Weighted cluster bounds for the Kondo–Hubbard model on the dice lattice at n = 1

Spin-½ electrons move on an infinite two-dimensional lattice with sites A, B and C in each cell. Each site i also has a localized spin ½, labelled i′. Each cell's bonds, with the far end's cell offset in brackets, are A–B, B–A(1,0), C–A(1,0), B–A(0,1), C–A(0,1), C–A(1,1). Coordination numbers are 6 for A, and 3 for B and C.

  H = −Σ_bonds t T_ij + Σ_sites [(U/2) q_i² + J_K S_i·S_i′],

with T_ij = Σ_σ (c†_iσ c_jσ + h.c.), q_i = n_i − 1 and S_i the spin at i. Here t = 1, U = 4 and J_K = 3. There is n = 1 electron per site, and e is the ground-state energy per site. How well do clusters of 2 to 5 sites, and stars, bound e from below?

Bounds are rounded outwards (lower ones down, upper ones up), and levels are rounded down unless marked “about”. Unless stated otherwise, gaps and percentages come from the printed numbers.

Single bonds. Sharing each site's terms equally among its bonds writes H as a sum of two-site operators h.
  6 per cell (1 = A, 2 = B): h = −T_12 + 0.5 S_1·S_1′ + (1/3) q_1² + S_2·S_2′ + (2/3) q_2². With N = 0 to 4 electrons the lowest levels are 1, −1.0275, −1.8162, −1.0275 and 1.
The minima add, so e ≥ 6 × (−1.8162)/3 = −3.6324.

Stars. Give each site its own terms and half of each of its bonds. Its neighbours then enter through a single orbital 2, with hopping ½√(Σt²).
  A: Σt² = 6 × 1², so h = −√1.5 T_12 + 3 S_1·S_1′ + 2 q_1², with lowest levels 2, −0.125 − 0.125√385 ≥ −2.5777, −1.625 − 0.125√73 ≥ −2.6931, −0.125 − 0.125√385 ≥ −2.5777 and 2 for N = 0 to 4.
  B and C: Σt² = 3 × 1², so h = −√0.75 T_12 + 3 S_1·S_1′ + 2 q_1², with lowest levels 2, −0.125 − 0.125√337 ≥ −2.4197, −2.4502, −0.125 − 0.125√337 ≥ −2.4197 and 2 for N = 0 to 4.
So e ≥ [−2.6931 + 2 × (−2.4502)]/3 ≥ −2.5312.

Upper bounds come from trial states. Uncorrelated sites, filled at random so as to minimize just the on-site terms, have energy −2.25. A Fermi sea among frozen local spins (hardly any net spin) gives e ≤ −1.3631. Separate strips holding 7/9 of the bonds, in matrix-product states of bond dimension 120, give e ≤ −2.4406. A gap is the distance from a lower bound to −2.4406, relative to the energy −2.25 + 2.4406 = 0.1906 gained over the uncorrelated sites.

Anderson's clusters. Averaging a ground state over the lattice's symmetries keeps its energy and gives equivalent terms equal means. The equivalent sites are B ~ C. So if a cluster operator h has the same total coefficient, for each type of term, as one cell of H, then 3e = ⟨h⟩, which is at least the lowest level λ of h over all sectors of particle number and Sᶻ. Particle–hole symmetry makes a chemical potential unnecessary. A cluster's means refer to the lowest state of h, or to a mixture if there are several. The table gives the lower bound on e when each total is shared equally, and when the shares are optimized. Sites are named by position, so B10 is site B of cell (1,0).
row | sites | shape | bonds | largest sector | equal weights | optimized | gap | seconds
(a) | B00 C00 A01 | path | 2 | 56 | −3.1524 | −3.1524 | 373% | <0.1
(b) | A00 B00 A01 | path | 2 | 56 | −2.9676 | −2.9676 | 276% | <0.1
(c) | B00 C00 A01 A10 | 4-ring | 4 | 346 | −2.7827 | −2.7827 | 179% | 0.1
(d) | A00 B00 A01 A10 | star | 3 | 346 | −2.7287 | −2.7287 | 151% | <0.1
(e) | B00 C00 A01 B01 A10 | 4-ring, one dangling site | 5 | 2252 | −2.7982 | −2.7099 | 141% | 2
(f) | A00 B00 C00 A01 A10 | 4-ring, one dangling site | 5 | 2252 | −2.7307 | −2.6522 | 111% | 2
With equal weights (e) and (f) each lose to some smaller cluster. At equal size, optimized (d) beats (c) despite having fewer bonds. No row reaches the star bound.

Number the sites as listed, from 1. Row (e) has bonds 13 15 23 25 34. Its optimized weights round to
  h = −3.4(T_13 + T_23)/2 − 1.84(T_15 + T_25)/2 − 0.76 T_34 + 2.82 S_3·S_3′ + 0.18 S_5·S_5′ + 5.95(S_1·S_1′ + S_2·S_2′)/2 + 0.05 S_4·S_4′ + 2.01 q_3² − 0.01 q_5² + 4.07(q_1² + q_2²)/2 − 0.07 q_4².
With 0, 1, 2, … electrons the lowest levels are about 6.00, −0.22, −4.76, −7.94, −8.130, −8.129, −8.130, −7.94, −4.76, −0.22, 6.00. The proved minimum gives e ≥ −8.1298/3 ≥ −2.7100. A separate certificate, not shown, has less rounded coefficients, and its own minimum over all particle numbers gives −2.7099.

Row (f) has bonds 12 24 25 34 35. In its certificate, h is the sum over rows of the coefficient times the average of the operators.
operators | equal share | mean at equal shares (uncertified) | optimized coefficient, rounded
T_ij, total −6:
  T_12 | 1/5 | 0.56 | −1.41
  T_24, T_25 | 2/5 | 0.52 | −3.73
  T_34, T_35 | 2/5 | 0.51 | −0.86
S_i·S_i′ on A, total 3:
  S_1·S_1′ | 1/3 | −0.69 | 0.15
  S_4·S_4′, S_5·S_5′ | 2/3 | −0.65 | 2.85
q_i² on A, total 2:
  q_1² | 1/3 | 0.06 | −0.15
  q_4², q_5² | 2/3 | 0.10 | 2.15
S_i·S_i′ on B and C, total 6:
  S_2·S_2′ | 1/2 | −0.60 | 5.96
  S_3·S_3′ | 1/2 | −0.65 | 0.04
q_i² on B and C, total 4:
  q_2² | 1/2 | 0.14 | 3.9
  q_3² | 1/2 | 0.10 | 0.1
The levels are about 6.00, −3.42, −5.73, −7.81, −7.954, −7.956, −7.954, −7.81, −5.73, −3.42, 6.00. The proved minimum gives e ≥ −7.9565/3 ≥ −2.6522. Equal weights let ⟨T_12⟩ exceed ⟨T_34⟩ by 0.05, and the optimum brings both to about 0.45.

Reweighting (f) gains 0.0785, or 27% of its gap at equal weights. By the unrounded bounds of separate runs, reweighting only q_i² gives 28% of that gain, only S_i·S_i′ gives 24% and only T_ij gives 1%. Reweighting all but q_i² gives 62%, all but S_i·S_i′ gives 60% and all but T_ij gives 31%.

The gap 0.2116 of (f) splits among the terms of H by the difference of their uncertified means:
term | coefficient per site | mean in the bound | in the best trial state | part of the gap
T_ij | −2 | 0.4498 | 0.1970 | 0.506
S_i·S_i′ on A | 1 | −0.6698 | −0.6935 | −0.024
q_i² on A | 2/3 | 0.0809 | 0.0652 | −0.010
S_i·S_i′ on B and C | 2 | −0.6397 | −0.7212 | −0.163
q_i² on B and C | 4/3 | 0.1069 | 0.0343 | −0.097

Result: −2.5312 ≤ e ≤ −2.4406, a gap of 48%. The lower bound comes from the stars, as worked above.